Effective mass along ∇x from the ground state's density, in a face-centred cubic lattice with space group Fm3̄m

In the infinite continuum, H = −∇² + (∇²√ρ)/√ρ has ground state √ρ, where

ρ = 1 − 0.7 C₁ + 0.3 C₂
C₁ = cos x cos y cos z
C₂ = cos 2x + cos 2y + cos 2z

For small k along ∇x the lowest band is φ|k|². Bound φ = m/m*, which is also a mean-field condensate's superfluid fraction at this density.

Bounds are rounded outwards (lower ones down, upper ones up). Percentages come from the printed numbers.

For periodic u, the state √ρ exp(iκ(x + u)) has energy κ²J, where J = ⟨ρ|∇(x + u)|²⟩ is a mean over the cell. The best u is exact to order κ², so φ = min J. Subdivision and a term-by-term estimate prove 0.09 ≤ ρ ≤ 2.6, so φ ≥ 0.09. By Cauchy–Schwarz, any conserved current also gives a lower bound. A uniform one gives φ ≥ 1/⟨1/ρ⟩ ≥ 0.79, and straight streamlines (Leggett) the mean of each line's harmonic mean, φ ≥ 0.90. At fixed x, ρ averages to 1 + 0.3 cos 2x, so the best u(x) gives the harmonic mean of that, φ ≤ 0.954.

Any u has a residual r = ∇·ρ∇(x + u), and correcting it would lower J by exactly ⟨r (−∇·ρ∇)⁻¹ r⟩. Replacing ρ there by its extremes puts the minimum between J − R/0.09 and J − R/2.6, where R = ⟨r (−∇²)⁻¹ r⟩. These seven waves are needed, with −∇²f = tf:

wave | t | mean square
f₁ = sin x cos y cos z | 3 | 1/8
f₂ = sin 2x | 4 | 1/2
f₃ = sin 2x cos 2y + sin 2x cos 2z | 8 | 1/2
f₄ = sin 3x cos y cos z | 11 | 1/8
f₅ = sin x cos 3y cos z + sin x cos y cos 3z | 11 | 1/4
f₆ = sin 2x cos 2y cos 2z | 12 | 1/8
f₇ = sin 4x | 16 | 1/2

∇x·∇C₁ = −f₁ and ∇x·∇C₂ = −2 f₂. So u = 0 has r = 0.7 f₁ − 0.6 f₂ and R = 0.7²×(1/8)/3 + 0.6²×(1/2)/4 ≈ 0.065417, giving 0.273 ≤ φ ≤ 0.975, which gains nothing from below. Next vary u in f₁ and f₂.

−∇·(C₁∇f₁) = (1/4) f₂ + (1/2) f₃ + (3/4) f₆
−∇·(C₂∇f₁) = (1/2) f₁ + (5/2) f₄ + (5/2) f₅
−∇·(C₁∇f₂) = f₁ + 3 f₄
−∇·(C₂∇f₂) = 4 f₃ + 4 f₇

With coefficients c₁ and c₂, J = 1 − 0.175 c₁ + 0.6 c₂ + 0.39375 c₁² − 0.175 c₁c₂ + 2 c₂². Near its minimum, u = 0.19 f₁ − 0.14 f₂ has J ≈ 0.9408 and
r = 0.0035 f₁ − 0.00675 f₂ + 0.2345 f₃ − 0.4365 f₄ − 0.1425 f₅ + 0.09975 f₆ + 0.168 f₇.
Then R ≈ 0.007055 (its largest parts being 49% from f₃, 31% from f₄ and 13% from f₇), so 0.862 ≤ φ ≤ 0.939. The best u has the symmetry of ∇x·∇ρ, and all such waves up to a cutoff give:

symmetrized waves in u | J ≤ | φ ≥ | φ ≤ | width/(1 − φ) | time
2 with t ≤ 4 | 0.941 | 0.861 | 0.939 | 117% | 1 ms
5 with t ≤ 11 | 0.936 | 0.919 | 0.935 | 24% | 0.9 ms
11 with t ≤ 20 | 0.9338 | 0.9313 | 0.9338 | 3.8% | 5 ms
25 with t ≤ 40 | 0.93354 | 0.93317 | 0.93353 | 0.54% | 1 ms
58 with t ≤ 75 | 0.933490 | 0.933452 | 0.933488 | 0.054% | 1 ms
131 with t ≤ 136 | 0.9334831 | 0.9334810 | 0.9334830 | 0.0030% | 7 ms

So 1.0712567 ≤ m*/m ≤ 1.0712591. Second order in ρ − 1 gives 1 − 0.065417, which is provably too high, by about 1.7% of 1 − φ.

Changing the modulation gives:

ρ | second order | certified φ
1 − 0.35 C₁ + 0.15 C₂ | 0.9836 | [0.9840, 0.9841]
1 + 0.35 C₁ − 0.15 C₂ | 0.9836 | [0.9817, 0.9818]
1 + 0.3 C₂ | 0.9550 | [0.9510, 0.9511]
1 − 0.7 C₁ | 0.9796 | [0.9786, 0.9787]